Density-matrix bounds for SBO⁻ as the B–O bond stretches, (8e, 8o)

The model geometry is linear, with these bond lengths in Å: B–O 1.24; B–S 1.71. From there B–O is set to r = 1.1, 1.24, 1.5, 1.8, 2.1, 2.5 and 3.1 Å, the pieces moving rigidly. At each point H is the Coulomb Hamiltonian of 8 electrons in the 8 natural orbitals of a ¹A₁ CASSCF/cc-pVDZ solution, with 11 inner orbitals (7 a₁, 2 b₁, 2 b₂) kept full. This finite model is defined by its integrals in double precision, and its lower bounds say nothing about the continuum.

Orbitals at 1.24 Å (C2v labels; main atomic weights):
1 (a₁): σ(B–S); S 3p 59%, B 2s 26%
2 (a₁): σ(B–O); O 2p 68%, B 2p 18%
3 (b₁), 4 (b₂): π(B–O); O 2p 80%, B 2p 17%
5 (b₁), 6 (b₂): π*(B–O, B–S); B 2p 54%, O 2p 16%, non-valence 24%
7 (a₁): σ*(B–O, B–S); B 2s 46%, O 2p 12%, O 2s 10%, non-valence 17%
8 (a₁): σ*(B–S); B 2p 31%, S 3p 27%, non-valence 19%

E(r) is H's lowest singlet eigenvalue, in millihartree (mEh) from −497.220 hartree. The correlation energy will mean its depth below the restricted Hartree–Fock solution of H that is reached from Φ, the closed-shell determinant of these orbitals with most weight in that state. How do the lower bounds hold up along this path, and do MP2 or coupled cluster fall below them?

Energy bounds are rounded outwards (lower ones down, upper ones up), and MP2, CCSD and CCSD(T) energies towards E. The bounds' gaps, and the percentages that follow, come from the printed numbers.

⟨H⟩ is linear in the one- and two-electron density matrices (the moments), so its minimum under conditions that every state obeys is a lower bound, here certified in interval arithmetic. The minimizing moments are called the optimum. With annihilators a, occupations n = a†a and their total N, ⟨B†B⟩ ≥ 0 for any linear combination B of monomials aa (D), a†a† (Q) or a†a (G). For aaa (T1) or a†aa (T2), the three-electron terms cancel in ⟨B†B + BB†⟩ ≥ 0. The moments are spin-invariant, and obey the sum rules ⟨X(N − 8)⟩ = ⟨XS_z⟩ = 0 for X = 1 or a†a.

Full CI gives the trial state Ψ (¹A₁), which is numerically exact, so the gaps below are the lower bounds' own slack.
r | natural occupations | weight of Φ | correlation energy | E ≤
1.1 Å | 1.99 1.98 1.97 1.97 0.03 0.03 0.02 0.01 | 0.96 | 106 | −78.397
1.24 Å | 1.99 1.98 1.97 1.97 0.03 0.03 0.02 0.01 | 0.95 | 118 | −118.235
1.5 Å | 1.99 1.96 1.96 1.96 0.04 0.04 0.04 0.01 | 0.93 | 136 | −65.888
1.8 Å | 1.99 1.95 1.95 1.93 0.08 0.05 0.05 0.01 | 0.91 | 149 | 35.621
2.1 Å | 1.99 1.96 1.96 1.88 0.13 0.04 0.04 0.01 | 0.90 | 143 | 119.823
2.5 Å | 1.99 1.97 1.97 1.81 0.21 0.02 0.02 0.01 | 0.87 | 121 | 187.466
3.1 Å | 1.99 1.97 1.97 1.76 0.27 0.02 0.02 0.01 | 0.84 | 106 | 237.570

Lower bounds, with each gap as a share of the correlation energy:
r | DQ | DQG | DQG+T1 | DQG+T1+T2
1.1 Å | −578 (471%) | −83.51 (4.8%) | −80.71 (2.2%) | −78.701 (0.29%)
1.24 Å | −707 (499%) | −123.88 (4.8%) | −121.02 (2.4%) | −118.658 (0.36%)
1.5 Å | −825 (558%) | −73.17 (5.4%) | −69.89 (2.9%) | −66.635 (0.55%)
1.8 Å | −945 (658%) | 25.88 (6.5%) | 29.89 (3.8%) | 34.461 (0.78%)
2.1 Å | −1054 (821%) | 108.03 (8.2%) | 113.84 (4.2%) | 118.878 (0.66%)
2.5 Å | −700 (733%) | 178.41 (7.5%) | 183.49 (3.3%) | 187.152 (0.26%)
3.1 Å | −688 (873%) | 226.57 (10%) | 234.19 (3.2%) | 237.268 (0.28%)
mean seconds | 0.05 | 0.09 | 0.2 | 1.4

Next is the DQG optimum, uncertified. An eigenvalue is the least value of a condition's mean square over B with coefficients of norm 1 (– if above −10⁻⁵).
r | DQG gap | largest difference from Ψ's occupations | T1 eigenvalue | T2 eigenvalue | gap closed by T1
1.1 Å | 5.113 | 0.0025 | −0.0033 | −0.0042 | 55%
1.24 Å | 5.645 | 0.0032 | −0.0038 | −0.0047 | 51%
1.5 Å | 7.282 | 0.0051 | −0.0058 | −0.0081 | 45%
1.8 Å | 9.741 | 0.011 | −0.0090 | −0.012 | 41%
2.1 Å | 11.793 | 0.025 | −0.012 | −0.016 | 49%
2.5 Å | 9.056 | 0.018 | −0.0069 | −0.016 | 56%
3.1 Å | 11.00 | 0.032 | −0.010 | −0.019 | 69%

At 1.24 Å, Ψ has the leading weights |22220000⟩ 0.951, |22111100⟩ 0.011, |22022000⟩ 0.0069 (digits are occupations of that point's natural orbitals, in order). The DQG optimum violates T1, for example on orbitals 1 [σ(B–S)], 2 [σ(B–O)], 7 [σ*(B–O, B–S)] and 8 [σ*(B–S)]. Take B₁ = a₈↑a₇↑a₁↑ and B₂ = a₈↑a₇↑a₂↑ (braces are anticommutators).
rounded mean of | Ψ | DQG
{B₁†, B₁} = n₁↑n₇↑n₈↑ + (1−n₁↑)(1−n₇↑)(1−n₈↑) = 1 − n₁↑ − n₇↑ − n₈↑ + n₁↑n₇↑ + n₁↑n₈↑ + n₇↑n₈↑ | 0.0003 | 0.0002
{B₂†, B₂} = n₂↑n₇↑n₈↑ + (1−n₂↑)(1−n₇↑)(1−n₈↑) | 0.0007 | −0.0001
{B₁†, B₂} = [n₇↑n₈↑ − (1−n₇↑)(1−n₈↑)]a†₁↑a₂↑ = −(1 − n₇↑ − n₈↑)a†₁↑a₂↑ | −0.0004 | −0.0013
The last column's −0.0001 for B₂ is already impossible, and the cross term makes it worse. For B = B₁ + B₂, ⟨B†B + BB†⟩ = 0.0002 − 0.0001 − 2×0.0013 = −0.0025, against 0.0002 in Ψ. Alone, this 2×2 block gives E ≥ −123.71, closing 3.0% of the gap.

That optimum also violates T2, for example on orbitals 1 [σ(B–S)], 3 [π(B–O)] and 8 [σ*(B–S)]. For B = a†₃↓a₈↑a₁↑, {B†, B} = n₁↑(1−n₃↓)n₈↑ + (1−n₁↑)n₃↓(1−n₈↑) = n₃↓ − n₁↑n₃↓ + n₁↑n₈↑ − n₃↓n₈↑ has the mean 0.0017 in Ψ, but −0.0005 in that optimum. Alone, this inequality gains next to nothing.

At 2.1 Å, where the DQG gap is largest in mEh, Ψ has the leading weights |22220000⟩ 0.895, |22202000⟩ 0.042, |21211100⟩ 0.013. The DQG optimum violates T1, for example on orbitals 2, 3 [O 2pπ] and 7 [partly outer π]. For B = a₇↑a₃↑a₂↑, {B†, B} = n₂↑n₃↑n₇↑ + (1−n₂↑)(1−n₃↑)(1−n₇↑) = 1 − n₂↑ − n₃↑ − n₇↑ + n₂↑n₃↑ + n₂↑n₇↑ + n₃↑n₇↑ has the mean 0.001 in Ψ, but −0.002 in that optimum. Alone, this inequality gives E ≥ 108.32, closing 2.5% of the gap.

That optimum also violates T2, for example on orbitals 3 [O 2pπ] and 6, 7 [partly outer π]. For B = a†₆↑a₇↑a₃↑, {B†, B} = n₃↑(1−n₆↑)n₇↑ + (1−n₃↑)n₆↑(1−n₇↑) = n₆↑ − n₃↑n₆↑ + n₃↑n₇↑ − n₆↑n₇↑ has the mean 0.002 in Ψ, but −0.003 in that optimum. Alone, this inequality gives E ≥ 108.17, closing 1.2% of the gap.

At 3.1 Å, Ψ has the leading weights |22220000⟩ 0.845, |22202000⟩ 0.112, |22022000⟩ 0.0072. The DQG optimum violates T1, for example on orbitals 1 [σ(B–S)], 4 [σ(B–O)] and 8 [σ*(B–S)]. For B = a₈↑a₄↑a₁↑, {B†, B} = n₁↑n₄↑n₈↑ + (1−n₁↑)(1−n₄↑)(1−n₈↑) = 1 − n₁↑ − n₄↑ − n₈↑ + n₁↑n₄↑ + n₁↑n₈↑ + n₄↑n₈↑ has the rounded mean 0.000 in Ψ, but −0.008 in that optimum. Alone, this inequality, the better of two tried, gives E ≥ 228.55, closing 18% of the gap.

MP2, CCSD (iterated from the CISD amplitudes) and CCSD(T) are floating-point values for the same H, on the restricted Hartree–Fock solution that Φ relaxes to. A value below a lower bound is marked with the first rung that shows it. A ? means that the printed bounds do not decide. Unmarked values lie above E.
r | HOMO–LUMO gap (hartree) | MP2 | CCSD | CCSD(T)
1.1 Å | 1.06 | −72.3 | −77.71 | −77.91
1.24 Å | 0.99 | −114.4 | −117.16 | −117.52
1.5 Å | 0.87 | −66.94 < DQG+T1+T2 | −63.7 | −64.71
1.8 Å | 0.73 | 35.529 ? | 39.4 | 37.08
2.1 Å | 0.59 | 135.8 | 124.3 | 120.63
2.5 Å | 0.44 | 217.2 | 193.8 | 186.66 < DQG+T1+T2
3.1 Å | 0.33 | 274.5 | 246.2 | 233.4 < DQG+T1
MP2 is below this H's exact energy at 1.5 Å, by at least −66.635 − (−66.94) = 0.305 mEh (0.22% of the correlation energy). CCSD(T) is below this H's exact energy at 2.5 Å and 3.1 Å, at 3.1 Å by at least 237.268 − 233.4 = 3.868 mEh (3.6% of the correlation energy).

One point's lower bound and another's upper bound enclose E(3.1 Å) − E(1.24 Å), which the trial energies put at 355.805.
conditions | at least | at most | width over that
DQG | 226.57 − (−118.235) = 344.805 | 237.570 − (−123.88) = 361.45 | 4.7%
DQG+T1 | 234.19 − (−118.235) = 352.425 | 237.570 − (−121.02) = 358.59 | 1.7%
DQG+T1+T2 | 237.268 − (−118.235) = 355.503 | 237.570 − (−118.658) = 356.228 | 0.20%
DQG proves that 1.24 Å is the lowest of these points in this orbital space, whereas DQ cannot rule out 1.1 Å, 1.5 Å, 1.8 Å, 2.1 Å, 2.5 Å or 3.1 Å.